Bounds on the magnetization curve of the spin-1 Heisenberg antiferromagnet on a 4/9-depleted simple cubic lattice, J = (1/2, 1, 1, 1/3)

Spins 1 sit on an infinite simple cubic lattice with 4/9 of its sites removed. Its 3D cell has five sites (A, B1, B2, C1, C2), and B1(−1,0,0) is B1 shifted by (−1,0,0) cells. Each cell's nine bonds form four symmetry classes:
class 1, J₁ = 1/2: A–B1, A–B1(−1,0,0), A–B2, A–B2(−1,0,0) (making one-dimensional strands)
class 2, J₂ = 1: B1–B2(0,0,−1), B1–B2(1,0,−1) (making chains)
class 3, J₃ = 1: A–C1, A–C2(0,1,0) (making three-site paths)
class 4, J₄ = 1/3: C1–C2 (making dimers)
H = Σ J Sᵢ·Sⱼ − h Σ Sᶻᵢ counts each bond once, with ħ = 1. Bound the ground-state energy per site e at every h ≥ 0, and the field h* at which all spins become polarized.

Decimal bounds and ranges are rounded outwards (lower ends down, upper ends up). Gaps and the trial energy's size come from the rounded bounds.

Let c₁, c₂, c₃, c₄ be the mean of ⟨S·S⟩ over each class, and m that of ⟨Sᶻ⟩, which by site letter is m = (1/5)m(A) + (2/5)m(B) + (2/5)m(C). Then e = (2/5)c₁ + (2/5)c₂ + (2/5)c₃ + (1/15)c₄ − hm. A piece with total spin T has Tᶻ ≤ T, so any rising line under its levels, plotted against T, is an operator inequality in Tᶻ. Averaged over the piece's symmetry copies, it holds for these means in any state. S₁, S₂, … are a piece's spins as listed, and a sum of spins shares its letter with its quantum number.

The bond A–B1 has levels −2, −1, 1 at T = 0, 1, 2, so c₁ ≥ max[−2, m(A) + m(B) − 2, 2m(A) + 2m(B) − 3].
The bond B1–B2(0,0,−1) likewise gives c₂ ≥ max[−2, 2m(B) − 2, 4m(B) − 3].
The bond A–C1 likewise gives c₃ ≥ max[−2, m(A) + m(C) − 2, 2m(A) + 2m(C) − 3].
The bond C1–C2 likewise gives c₄ ≥ max[−2, 2m(C) − 2, 4m(C) − 3].
(a) On the six-arm star {A, B1, B2, C1, B1(−1,0,0), B2(−1,0,0), C2(0,1,0)}, K = S₂+…+S₇ and T = S₁+K give S₁·K = (1/2)T(T+1) − (1/2)K(K+1) − 1. Its lowest level for each T is −2, −3, −4, −5, −6, −7, −1, 6 at T = 0, 1, 2, 3, 4, 5, 6, 7, and Tᶻ averages to m(A) + 4m(B) + 2m(C). So
  4c₁ + 2c₃ ≥ max[−7, 6m(A) + 24m(B) + 12m(C) − 37, 7m(A) + 28m(B) + 14m(C) − 43].
(b) On the two-arm star {A, C1, C2(0,1,0)}, K = S₂+S₃ and T = S₁+K give S₁·K = (1/2)T(T+1) − (1/2)K(K+1) − 1. Its lowest level for each T is −2, −3, −1, 2 at T = 0, 1, 2, 3, and Tᶻ averages to m(A) + 2m(C). So
  2c₃ ≥ max[−3, 2m(A) + 4m(C) − 5, 3m(A) + 6m(C) − 7].
(c) On the square {A, B2(0,0,−1), B1, B1(−1,0,0)} (opposite corners first), K = S₁+S₂, L = S₃+S₄ and T = K+L give K·L = (1/2)T(T+1) − (1/2)L(L+1) − (1/2)K(K+1). Its lowest level for each T is −6, −5, −3, 0, 4 at T = 0, 1, 2, 3, 4, and Tᶻ averages to m(A) + 3m(B). So
  2c₁ + 2c₂ ≥ max[−6, m(A) + 3m(B) − 6, 2m(A) + 6m(B) − 7, 3m(A) + 9m(B) − 9, 4m(A) + 12m(B) − 12].
(d) On the four-arm star {B1, A, A(1,0,0), B2(0,0,−1), B2(1,0,−1)}, K = S₂+S₃+S₄+S₅ and T = S₁+K give S₁·K = (1/2)T(T+1) − (1/2)K(K+1) − 1. Its lowest level for each T is −2, −3, −4, −5, −1, 4 at T = 0, 1, 2, 3, 4, 5, and Tᶻ averages to 2m(A) + 3m(B). So
  2c₁ + 2c₂ ≥ max[−5, 8m(A) + 12m(B) − 17, 10m(A) + 15m(B) − 21].

Minimizing e under these, with c₁ ≤ 1, c₂ ≤ 1, c₃ ≤ 1, c₄ ≤ 1, |m(A)| ≤ 1, |m(B)| ≤ 1 and |m(C)| ≤ 1, gives a broken line:
h | optimal c₁, c₂, c₃, c₄ | optimal m(A), m(B), m(C) | e ≥
0 to 2/5 | −1, −3/2, −3/2, −2 | 1/2, 1/6, 0 | −26/15 − (1/6)h
2/5 to 2/3 | −1, −3/2, −3/2, −3/2 | 1/4, 1/4, 1/4 | −17/10 − (1/4)h
2/3 to 4/3 | −1, −3/2, −3/2, −1 | 0, 1/4, 1/2 | −5/3 − (3/10)h
4/3 to 19/9 | −15/14, −10/7, −19/14, −1 | 1/7, 2/7, 1/2 | −169/105 − (12/35)h
19/9 to 5/2 | −19/14, −8/7, −11/14, 1 | −2/7, 3/7, 1 | −131/105 − (18/35)h
5/2 to 13/4 | −4/3, −1, −5/6, 1 | −1/3, 1/2, 1 | −6/5 − (8/15)h
13/4 to 31/7 | −31/22, −1/11, −15/22, 1 | −2/11, 8/11, 1 | −133/165 − (36/55)h
31/7 to 64/13 | −7/5, 1/5, −7/10, 1 | −1/5, 4/5, 1 | −52/75 − (17/25)h
64/13 to 159/28 | −12/11, 3/11, −1/2, 1 | 0, 9/11, 1 | −76/165 − (8/11)h
159/28 to 86/13 | −15/31, 15/31, 5/62, 1 | 12/31, 27/31, 1 | 46/465 − (128/155)h
86/13 to 47/7 | −1/3, 5/9, 1/6, 1 | 4/9, 8/9, 1 | 2/9 − (38/45)h
above 47/7 | 1, 1, 1, 1 | 1, 1, 1 | 19/15 − h
As e is concave in h, and its slope is at least −1, only the corners need proof, each by a positive combination of the inequalities. For example:
  h = 0: e = (1/15)c₄ + (2/5)c₃ + (2/5)(c₁ + c₂) ≥ −2/15 − 3/5 − 1 = −26/15
  h = 13/4: e = (1/3)(−m(C)) + (1/10)(c₂ − 4m(B)) + (1/15)(c₄ − 4m(C)) + (1/20)(2c₁ + c₃) + (7/20)(c₃ − m(A) − 2m(C)) + (3/10)(c₁ + c₂ − m(A) − 3m(B)) ≥ −1/3 − 3/10 − 1/5 − 7/40 − 7/8 − 21/20 = −44/15
  h = 47/7: e = (116/105)(−m(C)) + (12/35)(c₁ − 2m(A) − 2m(B)) + (2/5)(c₂ − 4m(B)) + (1/15)(c₄ − 4m(C)) + (1/70)(4c₁ + 2c₃ − 7m(A) − 28m(B) − 14m(C)) + (13/70)(2c₃ − 3m(A) − 6m(C)) ≥ −116/105 − 36/35 − 6/5 − 1/5 − 43/70 − 13/10 = −572/105

Trial states give upper bounds. In the cone state the spins have azimuth 0° at A, 180° at B1, 180° at B2, 180° at C1, 0° at C2, advancing by 0°, 180° and 180° per cell along the axes, and one polar angle θ. So e ≤ −(19/15) sin²θ + (19/15) cos²θ − h cos θ, which is least at cos θ = (15/76)h, up to 1.
State 1 has all spins up: c₁ = 1, c₂ = 1, c₃ = 1, c₄ = 1 and m = 1, so e ≤ 19/15 − h.

The pieces are added one at a time below. Gaps are relative to 1.266, the size of the trial energy at h = 0. The last column is what the inequalities allow once e is at most the trial energy, before that is rounded.
h | e ≥ from bonds | with (a) | with (b) | with (c) | with (d) | e ≤ | gap | m over its saturated value
0 | −2.534 | −2.034 | −1.934 | −1.934 | −1.734 | −1.266 (cone) | 37% | ≤ 0.51
1 | −2.567 | −2.067 | −2.067 | −2.067 | −1.967 | −1.365 (cone) | 48% | ≤ 0.69
2 | −2.734 | −2.434 | −2.400 | −2.296 | −2.296 | −1.661 (cone) | 50% | ≤ 0.80
3 | −3.234 | −3.059 | −2.934 | −2.800 | −2.800 | −2.154 (cone) | 51% | 0.14 to 0.89
4 | −3.734 | −3.684 | −3.534 | −3.425 | −3.425 | −2.845 (cone) | 46% | 0.29 to 0.96
5 | −4.334 | −4.334 | −4.134 | −4.097 | −4.097 | −3.733 (cone) | 29% | 0.48 to 1.00
6 | −5.134 | −5.043 | −4.896 | −4.856 | −4.856 | −4.733 (state 1) | 9.7% | 0.65 to 1.00

Above h = 47/7 the lower bound equals the polarized state's energy, so h* ≤ 47/7. The cone is lower than that state up to h = 76/15. Small tilts εu, with u = 5, −4, −4, −1, 1 on A, B1, B2, C1, C2 and reversed with each step along the second or third axis, do better. As Σ(uᵢ − uⱼ)² is 324, 128, 72 and 4 by class, they change a cell's energy by ε²/2 times hΣSᵢuᵢ² − ΣJSᵢSⱼ(uᵢ − uⱼ)² = 59h − 1090/3, which is negative for h < 1090/177. So 6.158 ≤ h* ≤ 6.715.